Diffusion coefficient of an exclusion process whose hops depend on four neighbours

Each site of an infinite chain is empty (0) or holds a particle (1). Strings of adjacent sites change at these rates:
001000 ⇌ 000100: 1 both ways
001001 ⇌ 000101: 5 both ways
001010 ⇌ 000110: 5 both ways
011000 ⇌ 010100: 5 both ways
011001 ⇌ 010101: 2 both ways
011010 ⇌ 010110: 2 both ways
011011 ⇌ 010111: 1 both ways
101000 ⇌ 100100: 5 both ways
101001 ⇌ 100101: 2 both ways
101010 ⇌ 100110: 2 both ways
101011 ⇌ 100111: 1 both ways
111001 ⇌ 110101: 1 both ways
111010 ⇌ 110110: 1 both ways
111011 ⇌ 110111: 3 both ways
In equilibrium the sites are independent, and 0, 1 have probabilities 3/4, 1/4. Particles are conserved, so there is no gap: if nothing else is conserved, hydrodynamics predicts that a wave of small wave number k relaxes at the rate Dk². Bound the Green–Kubo coefficient D.

Bounds are rounded outwards (lower ones down, upper ones up). Percentages come from the printed bounds, and the one after “at least” is rounded down.

The density is 1/4, and the particle number's variance per site is χ = 3/16. By the Varadhan–Spohn formula, Dχ is the infimum of ΣPc(d + δG)². The sum is over the forward moves, of probability P, rate c and particle displacement d, and δG is the change in any weighted count G of local patterns. G = 0 gives Dχ ≤ (243/4096) + (81/4096)(5) + (81/4096)(5) + (81/4096)(5) + (27/4096)(2) + (27/4096)(2) + (9/4096) + (81/4096)(5) + (27/4096)(2) + (27/4096)(2) + (9/4096) + (9/4096) + (9/4096) + (3/4096)(3) = 531/1024, so D ≤ 177/64.

Upper bounds. Let N count a pattern, with * for any site. Scaling one count optimally removes b²/A, where b = ΣPc·d·δG and A = ΣPc·δG². For G = N(1*111) − N(111*1), the flux Pc, in units of 1/1048576, splits by (d, δG) as (1, −1): 1890, (1, 0): 520875, (1, 1): 20196, (1, 2): 783. The distinct gains from a pattern of up to 5 sites that contains no 0, alone or less its mirror image:
G | b | A | D ≤
N(1*11) | 27/2048 | 0.07333 | 2.753
N(1**11) | −243/16384 | 0.09881 | 2.754
N(1*111) | 621/65536 | 207/16384 | 2.728
N(1*11) − N(11*1) | 27/1024 | 81/512 | 2.743
N(1**11) − N(11**1) | −243/8192 | 0.1362 | 2.732
N(1*111) − N(111*1) | 621/32768 | 0.02405 | 2.686
Together, N(1*111) − N(111*1) and N(1**11) − N(11**1) have A = [[12609/524288,4293/524288], [4293/524288,17847/131072]] and b = (621/32768, −243/8192). The weights −A⁻¹b = (−0.880, 0.271) remove b·A⁻¹b, and give D ≤ 2.634.

Lower bounds. Take other reversible rates a, of either sign, on the same moves, such that forward minus backward rates in a window equal h(window less its last site) − h(window less its first). Then ΣPa·δG = 0 for every G, and Cauchy–Schwarz gives Dχ ≥ (ΣPad)²/Σ(Pa²/c).
With each rule padded to 6 sites, take a = 2 for 001000→000100, 3 for 001001→000101, 6 for 001010→000110, 6 for 011000→010100, 7 for 011001→010101, 3 for 011010→010110, −3 for 011011→010111, 3 for 101000→100100, 4 for 101001→100101, 7 for 101010→100110, 1 for 101011→100111, 1 for 111001→110101, −3 for 111010→110110, −9 for 111011→110111. Then h = 2[**1**] + [**1*1] + 4[**11*] − 7[**111] − [*1**1] − 3[*1*1*] + 7[*1*11] + 4[*11**] − 7[*111*] − [1**1*] + [1*1**] + 7[11*1*] − 7[111**], where brackets test a pattern. So Dχ ≥ (153/256)²/(8703/8192), and D ≥ 1.793.

Optimizing over all patterns, or all such rates, within a window:
sites | independent choices of a | D ≥ | D ≤ | seconds
2 | – | – | 2.766 | <0.01
3 | – | – | 2.766 | <0.01
4 | – | – | 2.743 | <0.01
5 | – | – | 2.633 | 0.01
6 | 3 | 1.794 | 2.418 | 0.04
7 | – | – | 2.391 | 0.1
8 | 7 | 1.991 | 2.377 | 0.7
10 | 23 | 2.099 | – | 1

So 2.099 ≤ D ≤ 2.377, a width of 12% of the upper bound. The uncorrelated estimate G = 0 is too high by at least 16%. With the same rates at other densities (a on 8 sites, G on 7):
density | bound from G = 0 | D ≥ | D ≤
1/28 | 1.515 | 1.473 | 1.496
1/10 | 2.183 | 1.959 | 2.071
1/2 | 2.250 | 0.5877 | 1.641
3/4 | 1.891 | 1.212 | 1.543